Bounding an observable with 2-RDM conditions: 8 electrons in 7 orbitals of acrylamide with its H6–C1–C2–C3 dihedral at 30°

Acrylamide (C₃H₅NO, SMILES C=CC(N)=O, with its heavy atoms numbered from the left), turned about its C1–C2 bond so that the dihedral H6–C1–C2–C3 is 30° (from 0°). Bond lengths in Å: C1–C2 1.32; C2–C3 1.49; C2–H8 1.08. We keep 8 electrons in 7 atom-centred combinations of RHF/6-31G orbitals, and freeze the other 30. They are 1 = sp(C2→C3), 2 = sp(C3→C2), 3 = sp(C2→H8), 4 = s(H8), 5 = p(N), 6 = p(C1), 7 = p(C2).

H = Σ h_pq E_pq + ½ Σ (pq|rs)(E_pq E_rs − δ_qr E_ps), where E_pq = a_p†a_q + b_p†b_q, and a and b annihilate up and down electrons. Our bounds are for this finite model, defined by these rounded integrals, with h_pq = h_qp, (pq|rs) = (qp|rs) = (rs|pq) and all others zero. Repulsion integrals under 4 were replaced by their mean field. All energies are in millihartree.
h11 = −3322, h22 = −2967, h33 = −3305, h44 = −2504, h55 = −2455, h66 = −2060, h77 = −3072, h12 = −517, h13 = −144, h14 = −74, h15 = −2, h16 = −35, h17 = −12, h23 = −45, h24 = −51, h25 = 7, h26 = 12, h27 = −35, h34 = −405, h35 = −5, h36 = 31, h37 = 17, h45 = −1, h46 = −13, h47 = 33, h56 = −19, h57 = −27, h67 = −101
(11|11) = 799, (11|22) = 510, (11|33) = 648, (11|44) = 368, (11|55) = 247, (11|66) = 315, (11|77) = 604, (22|22) = 839, (22|33) = 379, (22|44) = 257, (22|55) = 340, (22|66) = 239, (22|77) = 388, (33|33) = 821, (33|44) = 501, (33|55) = 222, (33|66) = 316, (33|77) = 611, (44|44) = 818, (44|55) = 199, (44|66) = 229, (44|77) = 376, (55|55) = 602, (55|66) = 149, (55|77) = 220, (66|66) = 601, (66|77) = 327, (77|77) = 602
(12|12) = 14, (13|13) = 64, (14|14) = 7, (17|17) = 67, (23|23) = 6, (25|25) = 5, (27|27) = 7, (34|34) = 14, (37|37) = 67, (47|47) = 5, (67|67) = 6
(11|12) = 17, (11|13) = 17, (11|14) = 28, (11|16) = −5, (11|34) = −24, (11|37) = −8, (11|56) = 4, (11|57) = −4, (11|67) = −20, (22|12) = 19, (22|13) = 16, (22|14) = 17, (22|17) = 8, (22|23) = −30, (22|24) = −6, (22|27) = 5, (22|34) = −8, (22|56) = 12, (22|57) = 12, (33|12) = −8, (33|13) = 22, (33|14) = 8, (33|17) = 6, (33|23) = 24, (33|36) = 4, (33|37) = −5, (33|57) = −9, (33|67) = −23, (44|13) = 17, (44|14) = −25, (44|23) = 15, (44|34) = 20, (44|37) = −9, (44|47) = −6, (44|67) = −8, (55|13) = 16, (55|14) = 5, (55|23) = −4, (55|57) = −5, (66|13) = −28, (66|14) = 9, (66|23) = 6, (66|34) = −7, (66|37) = −4, (66|57) = −4, (66|67) = −16, (77|13) = 8, (77|14) = 15, (77|17) = 5, (77|23) = 11, (77|34) = −13, (77|37) = −6, (77|57) = −7, (77|67) = −15
(12|13) = 5, (13|14) = −6, (13|23) = −4, (13|34) = 6, (13|67) = −4, (16|17) = −6, (16|37) = −5, (17|25) = 5, (17|27) = 7, (17|36) = −5, (17|37) = 32, (17|47) = 4, (25|27) = 5, (27|37) = 5, (36|37) = −7

We want two-sided bounds on A = n6, the number of electrons in p(C1), in the lowest singlet. Which conditions matter for it? The variational 2-RDM (two-electron reduced density matrix) lower bound, or bootstrap, is a semidefinite program. Its unknowns are the one- and two-body moments (expectation values), and it minimizes ⟨H⟩ under conditions that the true state meets. The moments that it finds, the minimizer, need not be those of any state. They can be taken real, and averaged over spin rotations. We start with the sum rules ⟨N⟩ = 8, ⟨E_pq N⟩ = 8⟨E_pq⟩ and ⟨S²⟩ = 0, and with ⟨O†O⟩ ≥ 0 for every O that removes two electrons (the P condition), adds two (Q) or moves one (G). To bound A, we minimize ⟨A⟩ or ⟨−A⟩ instead, with the ceiling ⟨H⟩ ≤ −14652.44, which is just above the energy of the trial state. At each step we try further conditions, going on to larger ones, up to a limit, if none gains much. We shortlist them by their results, and from that list keep the cheapest that narrows the range at least nine tenths as much as the best. Tables also give the gain in the energy bound.

For orbital 1, say, α1 = a1†a1, β1 = b1†b1, α1′ = 1 − α1, n1 = E11, m1 = 2 − n1, q1 = n1 − 1, S1 is its spin, and s1 projects on single occupation. A configuration lists the number of electrons in each orbital. We compare with a trial state, here the lowest singlet eigenvector, at −14652.443. Its main configurations, with their weights rounded down, are 1111211 22.7%, 1120211 10.3%, 0211211 8.5%, 2011211 8.2%, 1111202 6.5%, 1102211 5.9%. Numbers are computed in floating point unless they are called proved. Proved bounds are rounded outwards. Unproved energies and gains can be off by 1 in their last digit, as we round them so that they add up. Working uses the printed numbers, an expectation value given without working uses the unrounded moments, and a 0 may be a small number rounded.

The trial state has ⟨A⟩ = 0.9216. Adding λA to H, made Hermitian, would change its energy by λ⟨A⟩ − ½χλ² to second order, with χ = 1.35 per hartree. So actual states with a small extra energy g can shift ⟨A⟩ by about √(2χg). P, Q and G bound the energy by −14657.415, which is g = 4.975 below the ceiling, and that suggests a range of ±0.1159. Diagonalizing H + λA for all λ shows that actual singlet states within that g shift it by −0.1170 and +0.1152 at most.

Step 1. The range is 0.8081 to 1.0395, a width of 0.2314. We always look at the end that is further from the trial state's value. Here that is the upper end, the minimizer of ⟨−A⟩. We show a few of the moments, rounded, in units of 10⁻⁵. We mostly pick ones that differ a lot from the trial state's, or that A or a test below depends on.
moment | meaning | trial state | minimizer
n6 | electrons in p(C1) | 92161 | 103953
q6 | excess electrons in p(C1) | −7839 | 3953
q7 | excess electrons in p(C2) | 8595 | −3027
S3·S4 | spin correlation of sp(C2→H8) and s(H8) | −43295 | −43852
E31 | an electron from sp(C2→C3) to sp(C2→H8) | 967 | 1180
E76m6 | an electron from p(C1) to p(C2), times holes in p(C1) | 51442 | 42467
E76n7 | an electron from p(C1) to p(C2), times electrons in p(C2) | 51760 | 42841
Against the trial state, the minimizer changes the terms of H that move no electrons by −2.11. Among the others, it saves most on moving an electron from sp(C2→C3) to sp(C2→H8) (−1.59), then an electron from p(N) to p(C2) (−1.48).

In the first two steps we search separately for broken equations ⟨[H, E_pq]⟩ = 0, and may reserve a numbered test for one of them, even if other kinds of test promise more. To find the other numbered tests, we scan thousands of simple inequalities at the minimizer, and pick a few that it breaks, favouring short ones with a large estimated gain.

(1) An eigenstate's energy doesn't change to first order when p(C1) is rotated into p(C2), so ⟨[H, E76]⟩ = 0. We write out the commutator's largest terms, with the moments as plain numbers, and add the others last.
⟨[H, E76]⟩ = ⟨−252 E76 + 263 E76n7 + 262 E76m6 + 67 E36E73 + 295 E76q3 + 67 E16E71 + 147 E76q4 + …⟩ = −252(0.90809) + 263(0.42841) + 262(0.42467) + 67(−0.51245) + 295(0.11388) + 67(−0.45572) + 147(−0.1132) + (−26.207) = −79.0235, which is impossible.

Erdahl's T2 condition is ⟨O†O + OO†⟩ ≥ 0 for any sum O of products of a creator followed by two annihilators. The three-body terms cancel.
(2) This tests the spins and occupations of sp(C2→H8), s(H8) and p(C1) with the T2 operators u = b3†a3a4 and v = b6†a4a6, writing (u,v) for ⟨u†v + vu†⟩.
(u,u) = ⟨α3β3′α4 + α3′β3α4′⟩ = ⟨β3 − α3β3 + α3α4 − β3α4⟩ = 56053 − 26793 + 31 − 29266 = 25
(v,v) = ⟨α4α6β6′ + α4′α6′β6⟩ = ⟨β6 + α4α6 − α4β6 − α6β6⟩ = 51977 + 23097 − 21647 − 17122 = 36305
(u,v) = ⟨a3†b6†b3a6⟩ = 1526
For O = 20u − v, (O,O) = 400(25) + 36305 − 40(1526) = −14735, which is impossible. The trial state gives 27855.

T1 is like T2, but for products of three annihilators. Braces limit O to some orbitals. Three sets in braces give the orbitals for each of O's three factors. Doublet or quartet limits O to that spin. The Brillouin conditions are ⟨[H, E_pq]⟩ = 0, which holds in any eigenstate.
A condition's cost is its number of Lagrange multipliers: one for an equation or inequality, and r(r + 1)/2 for each spin block with r rows, which makes 3724 for P, Q and G.
To search for good orbitals for a type of condition, we estimate the gains of many choices for the end that we look at, solve with up to three of the most promising, and list the best for that end. Other candidates may just take the orbitals of a numbered test. In all we solve with 12 conditions, and list 6.
condition | cost | energy gain | least ⟨A⟩ | greatest ⟨A⟩ | width
(1) alone | 1 | 0.000 | 0.8911 | 0.9573 | 0.0662
Brillouin conditions | 21 | 0.000 | 0.9029 | 0.9466 | 0.0437
T1 on {3,4,7} | 37 | 0.123 | 0.8091 | 1.0378 | 0.2287
T2 on {3,6}†{4}{3,6} | 46 | 0.116 | 0.8092 | 1.0380 | 0.2288
T1 on {7}{2,4}{1,3,7} | 65 | 0.955 | 0.8177 | 1.0278 | 0.2101
doublet T1 on {1,3}{3,7}{2,4,6} | 231 | 1.432 | 0.8248 | 1.0231 | 0.1983
The Brillouin conditions close 0% of the energy gap, but 81% of the range. We keep the Brillouin conditions.

Step 2. We look at the upper end, the minimizer of ⟨−A⟩.
moment | meaning | trial state | minimizer
n6 | electrons in p(C1) | 92161 | 94659
s6 | p(C1) singly occupied | 68605 | 74220
S3·S6 | spin correlation of sp(C2→H8) and p(C1) | −2006 | −2927
S3·S7 | spin correlation of sp(C2→H8) and p(C2) | 1861 | 2844
E31 | an electron from sp(C2→C3) to sp(C2→H8) | 967 | 1135

(3) This tests the amplitude for moving two electrons from sp(C2→H8) and p(C1) to s(H8) and p(C2) with the T1 operators u = a3a4b7, v = b3a4a7 and w = a3b3a6.
(u,u) = ⟨α3α4β7 + α3′α4′β7′⟩ = ⟨1 − α3 − α4 − β7 + α3α4 + α3β7 + α4β7⟩ = 7
(v,v) = ⟨β3α4α7 + β3′α4′α7′⟩ = ⟨1 − β3 − α4 − α7 + β3α4 + β3α7 + α4α7⟩ = 27442
(w,w) = ⟨α3β3α6 + α3′β3′α6′⟩ = ⟨1 − α3 − β3 − α6 + α3β3 + α3α6 + β3α6⟩ = 21098
(u,v) = ⟨−a3†b7†b3a7⟩ = 1896
(u,w) = ⟨−a4†b7†b3a6⟩ = −940
(v,w) = ⟨−a4†a7†a6a3⟩ = −21557
For O = 20u − 3v − 2w, (O,O) = 400(7) + 9(27442) + 4(21098) − 120(1896) − 80(−940) + 12(−21557) = −76834, which is impossible. The trial state gives 22424.

(4) X = α3 + α4 + α6 − 1 takes integer values, so X(X − 1) ≥ 0.
⟨½X(X − 1)⟩ = ⟨1 − α3 − α4 − α6 + α3α4 + α3α6 + α4α6⟩ = 100000 − 55607 − 44353 − 47329 + 36 + 25731 + 21496 = −26, which is impossible. The trial state gives 25.4.

T2′ extends T2 by letting each of its two squares add its own single annihilators, on any of the same orbitals, to O. A triangle inequality says that the probabilities of an occupation pattern on three spin orbitals and of its opposite have a nonnegative sum.
We solve with 23 conditions, and list 10.
condition | cost | energy gain | least ⟨A⟩ | greatest ⟨A⟩ | width
(4) alone | 1 | 0.032 | 0.9029 | 0.9465 | 0.0436
(3) with any coefficients | 6 | 0.251 | 0.9031 | 0.9458 | 0.0427
T2′ on {1,2} | 81 | 0.000 | 0.9029 | 0.9466 | 0.0437
quartet T2 on {2,3,4,6,7}†{3,7}{4,7} | 120 | 0.792 | 0.9043 | 0.9438 | 0.0395
T2 on {1,2,3,4,6,7}†{2}{1,6} | 378 | 0.381 | 0.9036 | 0.9448 | 0.0412
doublet T2 on {2,3,6,7}†{3,4}{3,6} | 406 | 0.460 | 0.9035 | 0.9450 | 0.0415
T2′ on {3,4,6} | 606 | 0.340 | 0.9040 | 0.9451 | 0.0411
all triangle inequalities | 728 | 0.062 | 0.9029 | 0.9463 | 0.0434
quartet T2 on {3,4,6,7}†{1,3,4,6}{2,3,4,6} | 820 | 1.386 | 0.9059 | 0.9429 | 0.0370
T1 on {1,2,3,4,7} | 875 | 2.182 | 0.9082 | 0.9394 | 0.0312
We keep T1 on {1,2,3,4,7}.

Step 3. We look at the upper end, the minimizer of ⟨−A⟩.
moment | meaning | trial state | minimizer
n6 | electrons in p(C1) | 92161 | 93942
s6 | p(C1) singly occupied | 68605 | 72853
s7 | p(C2) singly occupied | 68231 | 72470
S3·S4 | spin correlation of sp(C2→H8) and s(H8) | −43295 | −43584
E31 | an electron from sp(C2→C3) to sp(C2→H8) | 967 | 1155

(5) This tests the amplitude for moving an electron from sp(C2→H8) to p(C2) with the T2 operators u = b3†a3a4, v = b7†a3a4 and w = b7†a4a7.
(u,u) = ⟨α3β3′α4 + α3′β3α4′⟩ = ⟨β3 − α3β3 + α3α4 − β3α4⟩ = 80
(v,v) = ⟨α3α4β7′ + α3′α4′β7⟩ = ⟨β7 + α3α4 − α3β7 − α4β7⟩ = 48
(w,w) = ⟨α4α7β7′ + α4′α7′β7⟩ = ⟨β7 + α4α7 − α4β7 − α7β7⟩ = 34464
(u,v) = ⟨b7†b3 − b7†b3α3 − b7†b3α4⟩ = −6
(u,w) = ⟨a3†b7†b3a7⟩ = −1653
(v,w) = ⟨−a7†a3α4 + a7†a3β7⟩ = −640
For O = 17u + 10v + w, (O,O) = 289(80) + 100(48) + 34464 + 340(−6) + 34(−1653) + 20(−640) = −8658, which is impossible. The trial state gives 22402.

We can ask that a few orbitals have a positive reduced density matrix, with only the electron numbers and spins that the other orbitals can complete. Its higher moments are new unknowns, shared with any other condition on those orbitals.
We solve with 24 conditions, and list 10.
condition | cost | energy gain | least ⟨A⟩ | greatest ⟨A⟩ | width
(5) with any coefficients | 6 | 0.005 | 0.9082 | 0.9394 | 0.0312
density matrix of {3,4,7} | 105 | 0.141 | 0.9084 | 0.9388 | 0.0304
T1 on {3,4,6,7} | 220 | 0.282 | 0.9090 | 0.9385 | 0.0295
T2 on {2,3,7}†{3,7}{4,6} | 378 | 0.206 | 0.9086 | 0.9385 | 0.0299
T2 on {3,4,7} | 423 | 0.024 | 0.9082 | 0.9392 | 0.0310
T1 on {6,7}{1,3,7}{2,4,6,7} | 606 | 0.692 | 0.9097 | 0.9363 | 0.0266
T1 on {1,3,4,6,7} | 875 | 0.655 | 0.9099 | 0.9371 | 0.0272
T2 on {3,4,7}†{3,6,7}{4,6,7} | 1074 | 0.263 | 0.9090 | 0.9384 | 0.0294
T2′ on {2,3,4,6,7}†{3,4}{3,4,7} | 1395 | 0.299 | 0.9090 | 0.9383 | 0.0293
T1 on {1,3,7}{2,4,6}{2,3,4,6,7} | 1497 | 1.405 | 0.9119 | 0.9336 | 0.0217
We keep T1 on {1,3,7}{2,4,6}{2,3,4,6,7}.

Step 4. We look at the upper end, the minimizer of ⟨−A⟩. The unit is now 10⁻⁴.
moment | meaning | trial state | minimizer
n6 | electrons in p(C1) | 9216 | 9336
s6 | p(C1) singly occupied | 6861 | 7143
s7 | p(C2) singly occupied | 6823 | 7098
E31 | an electron from sp(C2→C3) to sp(C2→H8) | 97 | 115
E75 | an electron from p(N) to p(C2) | 811 | 855

The stability condition is ⟨[O†, [H, O]]⟩ ≥ 0 for every combination O of the E_pq, which keeps N and S and so can't lower the energy.
We solve with 24 conditions, and list 10. From a long list like this one we also drop some at random, but never the best of all for that end.
condition | cost | energy gain | least ⟨A⟩ | greatest ⟨A⟩ | width
quartet T1 | 630 | 0.019 | 0.9120 | 0.9334 | 0.0214
T2 on {1,4,5,6,7}†{1,2}{2,6} | 750 | 0.005 | 0.9119 | 0.9335 | 0.0216
T2′ on {1,4,6,7}†{1,2}{1,6} | 819 | 0.001 | 0.9119 | 0.9336 | 0.0217
T1 on {1,2,3,6,7} | 875 | 0.072 | 0.9123 | 0.9334 | 0.0211
stability condition | 1225 | 0.000 | 0.9119 | 0.9336 | 0.0217
T1 on {1,3,7}{1,3,4,6}{2,3,4,6,7} | 1901 | 0.197 | 0.9126 | 0.9327 | 0.0201
T1 on {1,2,3,4,6,7} | 2695 | 0.387 | 0.9137 | 0.9318 | 0.0181
T1 on {1,3,7}{1,2,4,5,6,7}{2,3,4,5,6,7} | 4774 | 0.535 | 0.9142 | 0.9308 | 0.0166
all of T1 | 6958 | 0.669 | 0.9147 | 0.9299 | 0.0152
quartet T2 on {1,2,3,4,6,7}†{1,3,4,5,6,7}{2,3,4,5,6,7} | 8001 | 0.700 | 0.9148 | 0.9295 | 0.0147
We keep all of T1.

For comparison, we add whole conditions to P, Q and G in place of ours.
condition | cost | energy gap | width | width with the Brillouin conditions too
all of T1 | 6958 | 0.716 | 0.0881 | 0.0152
all of T2′ | 74781 | 0.042 | 0.0220 | 0.0036

For the conditions that we kept, the Lagrange multipliers write A and −A as constants plus terms with nonnegative expectation values (sum-of-squares certificates, too long to print). Rounding them and the trial state, checking in exact arithmetic and rounding the result outwards proves 0.9146 ≤ ⟨A⟩ ≤ 0.9299.